The dipole moment μ_y of o-quinone methide from density matrices under an energy cap

o-Quinone methide, C₇H₆O, is the planar ring C(O)–C(CH₂)–CH–CH–CH–CH, numbered 1 to 6 in that order, with O7 on C1 and C8 on C2. The ring atoms lie on a circle in the yz plane, with z pointing from its centre to C1 and numbers increasing from +z towards +y, and outside bonds are radial (120° angles within substituents). It has C1–C2 = 1.51, C2–C3 = 1.46, C3–C4 = 1.36, C4–C5 = 1.45, C5–C6 = 1.36, C6–C1 = 1.47, C1–O7 = 1.23, C2–C8 = 1.35 and C–H = 1.09 Å. Ĥ is the Coulomb Hamiltonian of 8 π electrons (48 more are frozen) in 8 orbitals: π₁² π₂² π₃² π₄² of Hartree–Fock (RHF) in cc-pVDZ, and the 4 virtual π combinations closest to the STO-3G space. Its rounded integrals define a finite-basis problem, not the continuum one. Energies are in mEh, with totals counted from E(RHF) = −343.417 Eh. The Fock levels are π₁ −551, π₂ −462 (28% on O7), π₃ −402, π₄ −309, π₅ 112 (28% on C8), π₆ 273 (29% on C1), π₇ 286 (27% on C5) and π₈ 456 (19% each on C1 and C2). Percentages are uncertified weights of orbitals on atoms and, below, of vectors in excitations i → a of the RHF determinant (only the largest are listed).

ψ is the lowest of 1764 ¹A′ states (in Cs), and A is the dipole moment μ_y, Σqy over all charges q, about the centre of nuclear charge (in D). Operators are projected on these states. Enclose ⟨A⟩ in ψ by semidefinite programs over the 1108 elements of the one- and two-electron density matrices, given the electron number N, the spin S and an upper bound U on the energy. Bounds are rounded outwards. Widths are taken from the printed bounds; other table entries, intermediate steps and diagnostics use unrounded values.

The one-electron matrix of A has the rounded eigenvalues −10.39, −4.73, −4.1, 1.5, 1.54, 1.59, 7.65, 7.69, and the frozen electrons add −1.09. Filling the unrounded ones from either end with 4 pairs gives A₋ = −36.6 ≤ A ≤ A₊ = 35.9. Shell by shell, RHF gives −1.0896 (frozen electrons) + 2×0.9604 (π₁) + 2×0.1760 (π₂) − 2×0.0952 (π₃) + 2×0.0564 (π₄) ≈ 1.1. Every state has ⟨O†O⟩ ≥ 0 for O ~ aa (D), a†a† (Q) and a†a (G), and ⟨O†O + OO†⟩ ≥ 0 for aaa (T1). For O ~ a†a that keep its spin and spatial symmetry, the eigenstate ψ also obeys 28 Brillouin equations ⟨[Ĥ, O]⟩ = 0 (B) and, being the lowest, stability, ⟨[O†, [Ĥ, O]]⟩ ≥ 0 (St). So ⟨A⟩ lies between the extremes of A over all density matrices that pass these tests and have ⟨Ĥ⟩ ≤ U; no gap is needed. With U = −101.75, from full CI, verified dual solutions give these intervals, whose widths are in units of 0.636, the distance from RHF's 1.105 to the uncertified true 0.469:
conditions | largest block | seconds | energy ≥ | ⟨A⟩ | width
D and occupations ≤ 2 | 36 | 4.8 | −2248 | [−33.3, 35.9] | 110
DQ | 36 | 5.1 | −859 | [−12.8, 12.9] | 40
DQG | 64 | 11 | −114 | [−1.5, 2.8] | 6.8
DQG + B | 64 | 9.4 | −114 | [−0.3, 1.5] | 2.8
DQG + T1 | 168 | 39 | −105.1 | [−0.6, 1.7] | 3.6
DQG + T1 + B | 168 | 36 | −105.1 | [0.15, 0.86] | 1.1

B removes 58% of the DQG width. It cannot raise the energy bound, since the relaxed set is closed under orbital rotations. T1 takes the distance from that bound to U from 12.25 to 3.35, for which a square-root law predicts a width of 4.3×√(3.35/12.25) ≈ 2.2; it is 2.3. Keeping occupations between 0 and 2, DQG + B gives [−0.9, 2.2] without D, [−0.7, 1.9] without Q and [−11.7, 11.6] without G.

On states of this N and S, with the squares O†O sorted by O's spin, the DQG certificates read, with rounded multipliers, A + 1.5 ⪰ 0.0897(U − Ĥ) + squares, whose mean in ψ includes 54% from singlet G, 15% from singlet D and 14% from triplet G; and 2.8 − A ⪰ 0.0965(U − Ĥ) + squares, whose mean in ψ includes 45% from singlet G, 19% from triplet G and 18% from singlet D. DQG's extreme one-electron density matrices (uncertified) differ most in:
element | of A | at the minimum | in ψ | at the maximum
π₄–π₅ | 3.17 | −0.199 | −0.080 | 0.104
π₃–π₅ | 2.34 | −0.066 | −0.016 | 0.098
π₄–π₆ | 1.9 | −0.059 | 0.020 | 0.062
π₃–π₆ | 1.54 | −0.062 | 0.014 | 0.035
The minimum has |⟨[Ĥ, O]⟩| = 120 for the rotation of π₄ into π₅, and a violated doublet T1 condition, led by a(π₄) a(π₄) a(π₆). The maximum has |⟨[Ĥ, O]⟩| = 120 for the rotation of π₄ into π₅, and a violated doublet T1 condition, led by a(π₃) a(π₄) a(π₆).

Looser caps give these intervals, beside the extremes over genuine states under the same cap:
cap U | all ¹A′ states (uncertified) | DQG | DQG + B | DQG + B + St
none | – | [−36.6, 35.9] | [−35.5, 34.8] | [−18.6, 18.7]
0 (RHF) | [−5.6, 7.3] | [−6.2, 7.9] | [−3.2, 4.4] | [−3.2, 4.4]
−92.4 (CISD) | [−1.3, 2.3] | [−2.3, 3.6] | [−0.7, 1.8] | [−0.7, 1.8]
−101.75 (full CI) | [0.439, 0.499] | [−1.5, 2.8] | [−0.3, 1.5] | [−0.3, 1.5]

Under the RHF and CISD caps, DQG + B gives a narrower interval than perfect knowledge of which density matrices belong to states would. With no cap, B and St leave 51% of DQG's interval, and B alone 97%. The RHF value, 1.105, is first excluded by DQG + T1 + B, and that proves that correlation in this space lowers ⟨A⟩ by 0.24 to 0.96 D. ⟨A⟩ is positive, as DQG + T1 + B is the first to prove.